Sharing the kinetic energy among the terms of the potential −1/r − 0.25/√r + √r

In the continuum in three dimensions, H = −∇² + V(r) (ħ = 1, mass ½), with V(r) = −1/r − 0.25/√r + √r. Bound the lowest level E for ℓ = 0, ℓ = 4 and ℓ = 6 by splitting H into three one-term problems. Errors, in brackets, are relative to the kinetic energy.

Bounds are rounded outwards (lower ones down, upper ones up), and the scaled levels ε are rounded down. Errors come from the printed numbers.

Give each term a share x of T = −∇². The lowest level of a sum is at least the sum of the lowest levels, which by scaling are ε/x for −1/r, 0.25^(4/3) ε/x^(1/3) for −0.25/√r and x^(1/5) ε for √r. Each ε is the level for coefficients of unit size. It depends on λ, where the centrifugal term is (λ² − ¼)/r². For −1/r, ε = −1/(1 + 2λ)². Validated node counts bound ε from below in the other cases. The best shares make ⟨T⟩ equal in the pieces' own ground states. Next, λ²/r² can have its own shares y, so that a piece's kinetic part is proportional to x(−d²/dr² − 1/(4r²)) + yλ²/r², and its own λ is λ√(y/x). The best y make the pieces agree on ⟨1/r²⟩ too. Moments are uncertified, as is a piece's slack, which is its energy in the true state minus its lowest level. Errors are measured from the middle of the true level's interval.

For ℓ = 0, λ = 0.5, and the true level has 0.906406 < E < 0.906407, ⟨T⟩ ≈ 0.803 and ⟨1/r²⟩ ≈ 1.44. With ε = −0.25, −0.438042 and 1.83339, equal shares give −0.7500 − 0.0995 + 1.4717, or E ≥ 0.622 (35%), and ⟨T⟩ ≈ 2.25, 0.0995 and 0.883. Shares 0.5566, 0.0694 and 0.374 give −0.4492 − 0.1679 + 1.5060, or E ≥ 0.888 (2.3%), with ⟨T⟩ ≈ 0.807, 0.806 and 0.805, and ⟨1/r²⟩ ≈ 1.61, 1.43 and 1.23. With both kinds of share:
term | x | y | own λ | ε | level | ⟨1/r²⟩ | share of slack
−1/r | 0.46 | 0.6712 | 0.60397 | −0.205128 | −0.44593 | 1.45 | 50%
−0.25/√r | 0.072 | 0.0668 | 0.48161 | −0.44287 | −0.16766 | 1.45 | 1%
√r | 0.468 | 0.262 | 0.37411 | 1.76109 | 1.51297 | 1.45 | 49%
This sums to E ≥ 0.8993 (0.88%), so y removes 61% of the error. The radial function exp(−½r/b) has ⟨H⟩ ≈ 0.25/b² − 0.5/b − 0.166168/√b + 1.66168√b. At b = 0.553 that is 0.8175 − 0.9042 − 0.2235 + 1.2357, so E ≤ 0.926 (2.4%). The radial function exp(−½(r/b)^1.3) has ⟨H⟩ ≈ 0.5889915/b² − 0.757663/b − 0.206863/√b + 1.309812√b. At b = 0.858 that is 0.800082 − 0.883057 − 0.223326 + 1.213256, so E ≤ 0.90696 (0.069%).

For ℓ = 4, λ = 4.5, and the true level has 2.9477398 < E < 2.9477399, ⟨T⟩ ≈ 0.732 and ⟨1/r²⟩ ≈ 0.0309. With ε = −0.01, −0.159171 and 3.21233, equal shares give −0.0300 − 0.0362 + 2.5787, or E ≥ 2.512 (60%), and ⟨T⟩ ≈ 0.0900, 0.0362 and 1.55. Shares 0.117, 0.0349 and 0.8481 give −0.08547 − 0.07671 + 3.10820, or E ≥ 2.9460 (0.24%), with ⟨T⟩ ≈ 0.731, 0.733 and 0.733, and ⟨1/r²⟩ ≈ 0.0325, 0.0318 and 0.0308. With both kinds of share:
term | x | y | own λ | ε | level | ⟨1/r²⟩
−1/r | 0.055 | 0.126 | 6.8111 | −0.0046771 | −0.0850382 | 0.0310
−0.25/√r | 0.024 | 0.0367 | 5.5647 | −0.140321 | −0.0766136 | 0.0309
√r | 0.921 | 0.8373 | 4.2907 | 3.16093 | 3.1093299 | 0.0309
This sums to E ≥ 2.947678 (0.0084%), so y removes 96% of the error. The radial function r⁴ exp(−½(r/b)^1.5) has ⟨H⟩ ≈ 2.09153/b² − 0.2870117/b − 0.13279557/√b + 1.9134116√b. At b = 1.69 that is 0.7323028 − 0.1698294 − 0.1021504 + 2.4874351, so E ≤ 2.947759 (0.0026%).

For ℓ = 6, λ = 6.5, and the true level has 3.4399895 < E < 3.4399896, ⟨T⟩ ≈ 0.800 and ⟨1/r²⟩ ≈ 0.0169. With ε = −1/196, −0.127737 and 3.65155, equal shares give −0.01531 − 0.02901 + 2.93125, or E ≥ 2.886 (69%), and ⟨T⟩ ≈ 0.0459, 0.0290 and 1.76. Shares 0.0799, 0.0277 and 0.8924 give −0.063855 − 0.066488 + 3.569350, or E ≥ 3.43900 (0.12%), with ⟨T⟩ ≈ 0.799, 0.800 and 0.800, and ⟨1/r²⟩ ≈ 0.0176, 0.0173 and 0.0169. With both kinds of share:
term | x | y | own λ | ε | level | ⟨1/r²⟩
−1/r | 0.036 | 0.0845 | 9.9584 | −0.00228564 | −0.0634900 | 0.0169
−0.25/√r | 0.018 | 0.0288 | 8.2219 | −0.110551 | −0.0664342 | 0.0169
√r | 0.946 | 0.8867 | 6.2930 | 3.60974 | 3.5698844 | 0.0169
This sums to E ≥ 3.439960 (0.0037%), so y removes 97% of the error. The radial function r⁶ exp(−½(r/b)^1.5) has ⟨H⟩ ≈ 2.5822141/b² − 0.2282686/b − 0.1187225/√b + 2.1305065√b. At b = 1.8 that is 0.7969797 − 0.1268159 − 0.0884905 + 2.8583744, so E ≤ 3.440048 (0.0073%).